LiH³⁺ at a bond length of 1.5 in a trap: from a local energy fitted at a few configurations to a proof

An electron moves around two fixed nuclei on the z axis: A, of charge 3, at z = −0.75, and B, of charge 1, at z = 0.75. Its distances are a from A, b from B and r from the origin. A harmonic trap of frequency 8 is centred on the origin. E is the ground-state energy. In atomic units, without the constant Coulomb energy between A and B,
  H = −∇²/2 + V, with V = −3/a − 1/b + 32r².
A large variational calculation gives E ≈ 6.42545 (computed). The task is to prove a lower bound without a basis set.

Use the prolate spheroidal coordinates λ = 2(a + b)/3 and μ = 2(a − b)/3, and let p = λ² − μ², so that λ ≥ 1, −1 ≤ μ ≤ 1 and V = 18(−1 + λ² + μ²) − 16λ/(3p) + 8μ/(3p). The lowest state is unique and has no nodes, so it is a function of λ and μ. With Δ = ∇²,
  |∇λ|² = 16(λ² − 1)/(9p), |∇μ|² = 16(1 − μ²)/(9p), ∇λ·∇μ = 0, Δλ = 32λ/(9p), Δμ = −32μ/(9p).

The local energy of φ = exp(−S) is
  W = Hφ/φ = V + ΔS/2 − |∇S|²/2.
For any state ψ of this form, integration by parts gives ⟨ψ|H − W|ψ⟩ = ∫|∇ψ − ψ∇φ/φ|²/2 ≥ 0, so E ≥ inf W (Barta's inequality). Here S must be finite inside the region. It may have cusps, but no kink across a surface, which would add a delta function to W. It is easy to choose the coefficients that maximize the lowest W on a sample of configurations, but that proves nothing, since the optimum tends to push W down wherever it is not sampled. So minimize W numerically to find a counterexample, a simple configuration where W is lower, add it to the sample, and optimize again. The coefficients are rounded one at a time, optimizing the rest again. Rounding can lower W a little. The final bound is a round number just below inf W, and its gap to E comes from the printed numbers. Where W can diverge, the constraint is that its leading coefficient is not negative. Limits are for ε → 0⁺.

Take S = αλ + βμ + γ ln(0.3 + μ²) + δλ/(3 + λ), for which
  W = 18(−1 + λ² + μ²) + 16(α − 3)λ/(9p) + 8(3 − 2β)μ/(9p) + 16δλ/(9p(3 + λ)) − 16δ(λ² − 1)/(9p(3 + λ)²) − 16δλ²/(9p(3 + λ)²) + 16δλ(λ² − 1)/(9p(3 + λ)³) + 16γ(1 − μ²)/(9p(0.3 + μ²)) − 32γμ²/(9p(0.3 + μ²)) − 32γμ²(1 − μ²)/(9p(0.3 + μ²)²) − 8(α + δ/(3 + λ) − δλ/(3 + λ)²)²(λ² − 1)/(9p) − 8(1 − μ²)(β + 2γμ/(0.3 + μ²))²/(9p).
The last two terms of S were picked by scanning about 35 simple ones, with constants sized from the variational wave function. That scan already optimized S over all configurations, and proved E ≥ 5.43 with
  S = 13.74λ + 0.43μ + 0.5 ln(0.3 + μ²) − 47λ/(3 + λ).
Here the coefficients are found again from a sample, and the known optimum's gap to E sets how finely to round, and when to stop.

Begin with a sample of typical configurations, drawn at random from the variational wave function and moved to the nearest points of a coarse grid:
  λ = 1.1, μ = −0.5 (0.45 from A): W ≈ 0.78 + 2.037α + 0.9259β − 1.454γ + 0.3466δ − (0.441α + 0.0787δ)² − (0.8333β − 1.515γ)²
  λ = 1.02, μ = −1 (on the axis, 0.015 from A): W ≈ −181.933 + 44.8845α + 44.0044β − 67.6991γ + 8.25021δ − (0.942809α + 0.175022δ)²
  λ = 1.05, μ = 0 (in the midplane): W ≈ −3.234 + 1.693α + 5.375γ + 0.3022δ − (0.2875α + 0.05258δ)² − (0.8979β)²
  λ = 1.2, μ = 0 (in the midplane): W ≈ 3.4756 + 1.4815α + 4.1152γ + 0.22996δ − (0.52116α + 0.088632δ)² − (0.78567β)²
  λ = 1.02, μ = 0 (in the midplane): W ≈ −4.502 + 1.743α + 5.696γ + 0.3204δ − (0.1858α + 0.03449δ)² − (0.9243β)²

Round 1. The best coefficients for the sample are about δ = −120, γ = 1.5, β = 2.14 and α = 26.87, and the lowest W in it is then 7.69. That is above the computed E, so W must be lower somewhere else.
A counterexample is λ = 1, μ = 1 − ε (at B), where
  εW → 8α/9 − 8β/9 − 160γ/117 + δ/6 − 4/3.
With these coefficients that is −1.4, so W → −∞. Add it to the sample.

Round 2. The best coefficients for the sample are about δ = −101, γ = 1.03, β = 1.38 and α = 23.42, and the lowest W in it is then 7.42. That is above the computed E, so W must be lower somewhere else.
A counterexample is λ = 1, μ = ε − 1 (at A), where
  εW → 8α/9 + 8β/9 − 160γ/117 + δ/6 − 4.
With these coefficients that is −0.20, so W → −∞. Add it to the sample.

Round 3. The best coefficients for the sample are about δ = −81, γ = 1.04, β = 1.5 and α = 19.8, and the lowest W in it is then 7.22. That is above the computed E, so W must be lower somewhere else.
A counterexample is λ = 2, μ = 1 (on the axis, 0.75 from B), where
  W = −8α²/9 − 16αδ/75 − 8δ²/625 + 32α/27 − 16β/27 − 320γ/351 + 112δ/1125 + 208/3.
With these coefficients that is −7.4. Add it to the sample.

Round 4. The best coefficients for the sample are about δ = −66, γ = 1.04, β = 1.56 and α = 17.04, and the lowest W in it is then 7.09. That is above the computed E, so W must be lower somewhere else.
A counterexample is λ = 1, μ = 0.5 (between A and B, 0.38 from B), where
  W ≈ −0.8333 + 2.37α − 1.185β − 1.861γ + 0.4444δ − (0.9428β + 1.714γ)².
With these coefficients that is −4.1. Add it to the sample.

Round 5. The best coefficients for the sample are about δ = −47, γ = 0.59, β = 0.58 and α = 13.65, and the lowest W in it is then 6.42.
A counterexample is λ = 1, μ = 0.3 (between A and B, 0.53 from B), where
  W ≈ −3.3617 + 1.9536α − 0.58608β + 1.5529γ + 0.3663δ − (0.94281β + 1.4505γ)².
With these coefficients that is 4.70. Add it to the sample.

Round 6. The best coefficients for the sample are about δ = −58, γ = 0.6, β = 0.31 and α = 16, and the lowest W in it is then 6.03.
A counterexample is λ = 1.5, μ = −1 (on the axis, 0.38 from A), where
  W ≈ 31.9667 + 2.13333α + 1.42222β − 2.18803γ + 0.257522δ − (0.942809α + 0.139675δ)².
With these coefficients that is 1.52. Add it to the sample.

Round 7. The best coefficients for the sample are about δ = −47, γ = 0.56, β = 0.32 and α = 13.896, and the lowest W in it is then 6.01.
A counterexample is λ = 1.2, μ = −1 (on the axis, 0.15 from A), where
  W ≈ 5.3139 + 4.8485α + 4.0404β − 6.216γ + 0.75259δ − (0.94281α + 0.16034δ)².
With these coefficients that is 4.16. Add it to the sample.

Round 8. The best coefficients for the sample are about δ = −45, γ = 0.44, β = 0.29 and α = 13.33, and the lowest W in it is then 5.87.
A counterexample is λ = 1, μ = −0.3 (between A and B, 0.53 from A), where
  W ≈ −5.1199 + 1.9536α + 0.58608β + 1.5529γ + 0.3663δ − (0.94281β − 1.4505γ)².
With these coefficients that is 5.16. Add it to the sample.

Round 9. The best coefficients for the sample are about δ = −13, γ = 0.48, β = 0.46 and α = 7.53, and the lowest W in it is then 5.76.
A counterexample is λ = 1.1, μ = −1 (on the axis, 0.075 from A), where
  W ≈ −18.855 + 9.3122α + 8.4656β − 13.024γ + 1.5845δ − (0.94281α + 0.16826δ)².
With these coefficients that is 4.18. Add it to the sample.

Round 10. The best coefficients for the sample are about δ = −31, γ = 0.47, β = 0.47 and α = 10.88, and the lowest W in it is then 5.72.
A counterexample is λ = 1.13, μ = 0.3 (0.62 from B), where
  W ≈ 2.2006 + 1.6926α − 0.44935β + 1.1906γ + 0.28003δ − (0.45538α + 0.080094δ)² − (0.82554β + 1.2701γ)².
With these coefficients that is 5.20. Add it to the sample.

Round 11. The best coefficients for the sample are about δ = −51, γ = 0.44, β = 0.43 and α = 14.58, and the lowest W in it is then 5.56.
A counterexample is λ = 1.3, μ = −1 (on the axis, 0.23 from A), where
  W ≈ 16.507 + 3.3494α + 2.5765β − 3.9638γ + 0.47637δ − (0.94281α + 0.15297δ)².
With these coefficients that is 5.07. Add it to the sample.

Round 12. The best coefficients for the sample are about δ = −46, γ = 0.43, β = 0.41 and α = 13.65, and the lowest W in it is then 5.55.
A counterexample is λ = 1.2, μ = −0.3 (0.68 from A), where
  W ≈ 4.207 + 1.58α + 0.3951β + 1.047γ + 0.2453δ − (0.5382α + 0.09154δ)² − (0.7741β − 1.191γ)².
With these coefficients that is 5.23. Add it to the sample.

Round 13. The best coefficients for the sample are about δ = −47, γ = 0.49, β = 0.46 and α = 13.74, and the lowest W in it is then 5.45.
No configuration is much lower now. With S = 13.74λ + 0.46μ + 0.49 ln(0.3 + μ²) − 47λ/(3 + λ), the inequality W ≥ 5.35, with its denominators cleared, was verified rigorously for all configurations by Bernstein subdivision. That proves E ≥ 5.35, which leaves a gap of 1.1 to the computed E. This bound is worse than the 5.43 that the scan had already proved. Without rounding, the lowest W in the sample could reach 5.46 (computed). So no coefficients can give more than about that, and the rest of the gap needs more terms.